Choosing moments to bound the energy of a seven-site cluster with 16 bonds in the attractive Hubbard model

The seven sites have one orbital each, and the 16 bonds are 1–2–…–7, 1–3, 1–5, 1–6, 1–7, 2–5, 2–7, 3–6, 3–7, 4–6 and 5–7. The Hamiltonian is H = −t Σ hᵢⱼ + U Σ nᵢ↑nᵢ↓, where hᵢⱼ = Σσ (c†ᵢσ cⱼσ + h.c.) hops along a bond. Here t = 1 and U = −2, so energies are in units of t.

E₀ is the lowest energy of this finite lattice model with six electrons. Which of nine families of constraints raise a lower bound on it most cheaply?

Bounds are rounded outwards (lower ones down, upper ones up). Unless stated otherwise, gaps and percentages come from the printed numbers.

The one-electron levels are −4.674, −0.787, 0, 0.403, 1, 1.768 and 2.290, so six free electrons close a shell below a gap of 0.403, at a total of −10.92. With the interaction, the best determinant found gives E₀ ≤ −14.0397, and a Lanczos vector of spin 0 over 1225 determinants gives E₀ ≤ −14.3049. Their difference, 0.2652, serves as the correlation energy.

A ground state makes the matrix ⟨A†B⟩ positive semidefinite for A, B in any list of operators, and has ⟨A†(Σnᵢ − 6)⟩ = 0, so the least ⟨H⟩ under these conditions is a lower bound. The first list has 1, cᵢσ, nᵢ, nᵢ↑nᵢ↓, cᵢ↑cᵢ↓, the spins Sᵢ and their adjoints. Averaging over spin rotations and the four permutations of the sites that preserve H leaves 92 unknown moments, and the bound is −16.9222, which up to rounding is the free value plus U for three pairs. No state has the optimal moments found. They make site 6 empty, single and double with probabilities p₀ = 0.690, p₁ = 0.000 and p₂ = 0.310, for which Cauchy–Schwarz limits √(⟨h₁₆⟩² + ⟨h₃₆⟩² + ⟨h₄₆⟩² + ⟨h₅₆⟩² + ⟨h₆₇⟩²) to √(8p₁)(√p₀ + √p₂) = 0.00, yet they have √(0.258² + 0.745² + 1.464² + 0.745² + 0.258²) = 1.84.

At site 4 the equations of motion are
  [c₄↑, H] = −c₃↑ − c₅↑ − c₆↑ − 2n₄↓c₄↑,
  [n₄↓c₄↑, H] = −2n₄↓c₄↑ − (n₄↓c₃↑ − S⁻₄c₃↓ + c†₃↓c₄↑c₄↓) − (n₄↓c₅↑ − S⁻₄c₅↓ + c†₅↓c₄↑c₄↓) − (n₄↓c₆↑ − S⁻₄c₆↓ + c†₆↓c₄↑c₄↓).
They suggest some of these nine candidates, each taken together with adjoints, spin-rotated images and i ↔ j:
- Hubbard operators: nᵢ↓cᵢ↑ on the 7 sites
- bond hops: c†ᵢσ cⱼσ′ on the 16 bonds
- bond pairs: cᵢσ cⱼσ′ on the 16 bonds
- spin-dressed electrons: Sᶻᵢcⱼ↑ + S⁻ᵢcⱼ↓ on the 16 bonds
- pair-dressed holes: c†ⱼ↓cᵢ↑cᵢ↓ on the 16 bonds
- exchange operators: Sᵢ·Sⱼ on the 16 bonds
- spin-dressed Hubbard operators: Sᶻᵢ(nⱼ↓ − ½)cⱼ↑ + S⁻ᵢ(nⱼ↑ − ½)cⱼ↓ on the 16 bonds
- distant pair dressings: c†ₖ↓cᵢ↑cᵢ↓ on the 5 pairs i, k two bonds apart
- two-site density matrices: ρ ⪰ 0 on the 16 bonds

Each round tries every candidate left. The table gives the share of the remaining gap that it closes, and in brackets the moments that it adds. Of those that close at least 2% and a third of the round's largest share, the best per added moment is kept. A row ends when its family is kept. We stop after six rounds. Figures for sets whose bounds aren't printed use unrounded values.

candidate | round 1 | round 2 | round 3 | round 4 | round 5 | round 6
Hubbard operators | 86% (34)
bond hops | 76% (211) | 6% (196) | 29% (190)
bond pairs | 1% (133) | 0% (118) | 0.2% (101) | 19% (8)
spin-dressed electrons | 58% (230) | 28% (240) | 25% (304) | 23% (251) | 23% (251) | 36% (300)
pair-dressed holes | 0% (205) | 17% (250) | 20% (339) | 40% (248) | 51% (248)
exchange operators | 0% (94) | 0% (94) | <0.1% (94) | 6% (176) | 5% (176) | 0% (176)
spin-dressed Hubbard operators | 17% (258) | 14% (240) | 13% (322) | 13% (313) | 11% (313) | 9% (476)
distant pair dressings | 0% (48) | 27% (65)
two-site density matrices | 45% (23) | 3% (0) | 4% (0) | 6% (0) | 5% (0) | 1% (0)

round | added | moments | largest block | seconds for the kept set | E₀ ≥ | gap/correlation energy
1 | Hubbard operators | 126 | 10 | 0.05 | −14.6620 | 135%
2 | distant pair dressings | 191 | 17 | 0.09 | −14.5647 | 98%
3 | bond hops | 381 | 25 | 0.2 | −14.4890 | 69%
4 | bond pairs | 389 | 25 | 0.2 | −14.4536 | 56%
5 | pair-dressed holes | 637 | 32 | 0.3 | −14.3780 | 28%
6 | spin-dressed electrons | 937 | 47 | 0.8 | −14.3519 | 18%

The distant pair dressings work together with the Hubbard operators: they raise the bound by under 0.001 in round 1, but by 0.0973 in round 2. Once the Hubbard operators are in, the gain from bond hops falls from 1.992 to 0.021. Leaving one family out of the final set multiplies its gap by 2.9 (Hubbard operators), 1.66 (distant pair dressings), 1.73 (bond hops), 1.37 (bond pairs), 2.5 (pair-dressed holes) and 1.56 (spin-dressed electrons).

Here are some uncertified moments of the optima found, beside the symmetry-averaged trial state's. Spin correlations are left out where the energy needn't fix them yet.

moment | round 1 | round 2 | round 6 | trial state
⟨n₁⟩ | 0.505 | 0.500 | 0.472 | 0.465
⟨n₂⟩ | 0.845 | 0.821 | 0.712 | 0.643
⟨n₃⟩ | 1.120 | 1.142 | 1.279 | 1.342
⟨n₄⟩ | 1.242 | 1.247 | 1.238 | 1.256
⟨n₆⟩ | 0.662 | 0.647 | 0.549 | 0.487
⟨n₁↑n₁↓⟩ | 0.115 | 0.109 | 0.087 | 0.079
⟨n₂↑n₂↓⟩ | 0.295 | 0.272 | 0.202 | 0.157
⟨n₃↑n₃↓⟩ | 0.447 | 0.450 | 0.487 | 0.504
⟨n₄↑n₄↓⟩ | 0.490 | 0.488 | 0.466 | 0.462
⟨n₆↑n₆↓⟩ | 0.202 | 0.191 | 0.131 | 0.095
⟨h₁₂⟩ | 0.870 | 0.885 | 0.940 | 0.977
⟨h₁₃⟩ | 0.546 | 0.543 | 0.570 | 0.580
⟨h₁₆⟩ | 0.437 | 0.428 | 0.363 | 0.324
⟨h₁₇⟩ | 0.934 | 0.933 | 0.906 | 0.908
⟨h₂₃⟩ | 0.521 | 0.518 | 0.472 | 0.457
⟨S₁·S₂⟩ | – | – | −0.069 | −0.075
⟨S₁·S₃⟩ | – | – | −0.029 | −0.031
⟨S₁·S₆⟩ | – | – | −0.013 | −0.011
⟨S₁·S₇⟩ | – | – | −0.068 | −0.069

The mean occupations per one-electron orbital, each rounded on its own, are:

level | round 1 | round 2 | round 6 | trial state
−4.674 | 1.993 | 1.991 | 1.983 | 1.984
−0.787 | 1.889 | 1.899 | 1.870 | 1.887
0.000 | 1.530 | 1.560 | 1.823 | 1.944
0.403 | 0.485 | 0.440 | 0.224 | 0.098
1.000 | 0.038 | 0.033 | 0.019 | 0.011
1.768 | 0.034 | 0.038 | 0.027 | 0.023
2.290 | 0.030 | 0.039 | 0.054 | 0.054

With the multipliers checked in interval arithmetic, the families kept give −14.3519 ≤ E₀ ≤ −14.3049. For other values of U, here is the bracket with the first list and Hubbard operators, and the share of it that one more family closes.

U | −8 | 1 | 2 | 4 | 8 | 16
E₀ ≤ | −28.162 | −9.537 | −8.461 | −7.069 | −5.798 | −4.688
E₀ ≥ | −29.250 | −9.830 | −9.151 | −8.310 | −7.402 | −6.387
bond hops | 2% | 23% | 11% | 15% | 21% | 18%
bond pairs | 0% | 0% | <0.1% | 3% | 3% | 1%
spin-dressed electrons | 13% | 62% | 52% | 58% | 66% | 65%
pair-dressed holes | 10% | 9% | 3% | 4% | 5% | 4%
exchange operators | 0% | 0% | 0% | 0% | 0% | 0%
spin-dressed Hubbard operators | 7% | 11% | 11% | 11% | 17% | 25%
distant pair dressings | 13% | 23% | 12% | 10% | 11% | 9%
two-site density matrices | 4% | 0.5% | 2% | 10% | 19% | 24%